Certified correlations of a spin-½ Heisenberg strip with four sites, one square and two pentagons per cell

Each cell n ∈ ℤ has spins aₙ, bₙ, cₙ and dₙ of length ½ (ħ = 1), and

H = Σₙ [aₙ·bₙ + aₙ·dₙ + bₙ·cₙ + bₙ·aₙ₊₁ + cₙ·dₙ + dₙ·bₙ₊₁].

Bound the mean of O = bₙ·aₙ₊₁, averaged over n, in every ground state, and then other correlations.

Bounds, including those on probabilities, are rounded outwards (lower ones down, upper ones up). Widths and probabilities come from the printed bounds.

The spectrum of O runs from −0.75 to 0.25. A matrix-product state of bond dimension χ = 48 has energy at most U = −2.1057 per cell. A ground state of H is a trial state for H + tΣₙO, so if that operator's energy is at least L(t), then t⟨O⟩ ≥ L(t) − U.

For t = 1, that operator is the sum of the translates of

K = 0.47 a₂·b₂ + 0.53 a₃·b₃ + a₂·d₂ + b₂·c₂ + 2 b₂·a₃ + c₂·d₂ + 0.35 d₁·b₂ + 0.65 d₂·b₃.

The sectors of K begin at −2.753 for total spin ½, −2.75402 for 3/2, −1.036 for 5/2 and 1.75 for 7/2. So ⟨O⟩ ≥ (−2.755 + 2.1057)/1 ≥ −0.650.

For t = −0.5, take

K = 0.85 a₂·b₂ + 0.15 a₃·b₃ + a₂·d₂ + b₂·c₂ + 0.5 b₂·a₃ + c₂·d₂ + 0.35 d₁·b₂ + 0.65 d₂·b₃.

The sectors of K begin at −2.107 for total spin ½, −2.100 for 3/2, −0.790 for 5/2 and 1.375 for 7/2. So ⟨O⟩ ≤ (−2.107 + 2.1057)/(−0.5) ≤ 0.003.

Averaged over translations, any state's density matrix on the consecutive sites d₁, a₂, b₂, c₂, d₂, a₃, b₃, c₃, d₃, a₄, b₄ (written d₁…b₄) has equal marginals on its first and last seven spins. Minimizing the energy over all such matrices, at round values of t picked with hindsight from the optimization below, gives:

t | L(t) | ⟨O⟩
−0.5 | −2.078 | ≤ −0.055
−0.2 | −2.0902 | ≤ −0.077
−0.1 | −2.0992 | ≤ −0.065
0.1 | −2.1256 | ≥ −0.199
0.2 | −2.1441 | ≥ −0.192
0.5 | −2.236 | ≥ −0.261

With t optimized for each side, and shown rounded, the interval closes as follows. Each row rests on separate certificates, which are not printed. Widths are fractions of the operator's spectral range.

best cluster tried of each length, by L(0) | L(0) | best t (lower, upper) | ⟨O⟩ | width | time
a₁…b₂ | −2.240 | 1.2, −0.73 | −0.725 to 0.085 | 81% | 0.06 s
d₁…b₃ | −2.204 | 0.92, −0.64 | −0.642 to −0.031 | 61% | 0.08 s
c₁…b₃ | −2.155 | 0.40, −0.568 | −0.604 to −0.036 | 57% | 0.1 s
b₁…b₃ | −2.133 | 0.297, −0.468 | −0.324 to −0.046 | 28% | 0.2 s
a₁…b₃ | −2.118 | 0.225, −0.315 | −0.243 to −0.060 | 18% | 0.5 s
d₁…b₄ | −2.1108 | 0.164, −0.195 | −0.191 to −0.077 | 11% | 3 s

Without any U, d₁…b₄ allows −0.75 to 0.25; with U = −1.199 (χ = 1), −0.75 to 0.25; with U = −1.716 (χ = 2), −0.728 to 0.231; with U = −2.046 (χ = 4), −0.376 to 0.042; with U = −2.1029 (χ = 8), −0.206 to −0.064.

The same method bounds other means. The last two columns, from the density matrix that gives L(0) and from the trial state, are uncertified.

operator | spectral range | proved on d₁…b₄ | width | at L(0) | trial state
aₙ·bₙ | 1 | −0.476 to −0.361 | 12% | −0.421 | −0.435
aₙ·dₙ | 1 | −0.540 to −0.450 | 9.0% | −0.497 | −0.495
bₙ·cₙ | 1 | −0.538 to −0.449 | 8.9% | −0.496 | −0.496
bₙ·aₙ₊₁ | 1 | −0.191 to −0.077 | 11% | −0.131 | −0.118
cₙ·dₙ | 1 | −0.491 to −0.383 | 11% | −0.438 | −0.447
dₙ·bₙ₊₁ | 1 | −0.183 to −0.075 | 11% | −0.128 | −0.115
dₙ·aₙ₊₁ | 1 | −0.012 to 0.067 | 7.9% | 0.028 | 0.031
aₙ·cₙ | 1 | 0.225 to 0.247 | 2.2% | 0.239 | 0.241
bₙ·dₙ | 1 | 0.190 to 0.228 | 3.8% | 0.212 | 0.217

These averages over n have consequences. The spins aₙ and bₙ are entangled for at least some n, as −0.361 < −0.25, the limit for separable states, and form a singlet with mean probability 61.1 to 72.6%. The spins aₙ and dₙ are entangled for at least some n, as −0.45 < −0.25, and form a singlet with mean probability 70.0 to 79.0%. The spins bₙ and cₙ are entangled for at least some n, as −0.449 < −0.25, and form a singlet with mean probability 69.9 to 78.8%. The spins cₙ and dₙ are entangled for at least some n, as −0.383 < −0.25, and form a singlet with mean probability 63.3 to 74.1%. The sign of ⟨dₙ·aₙ₊₁⟩ stays open.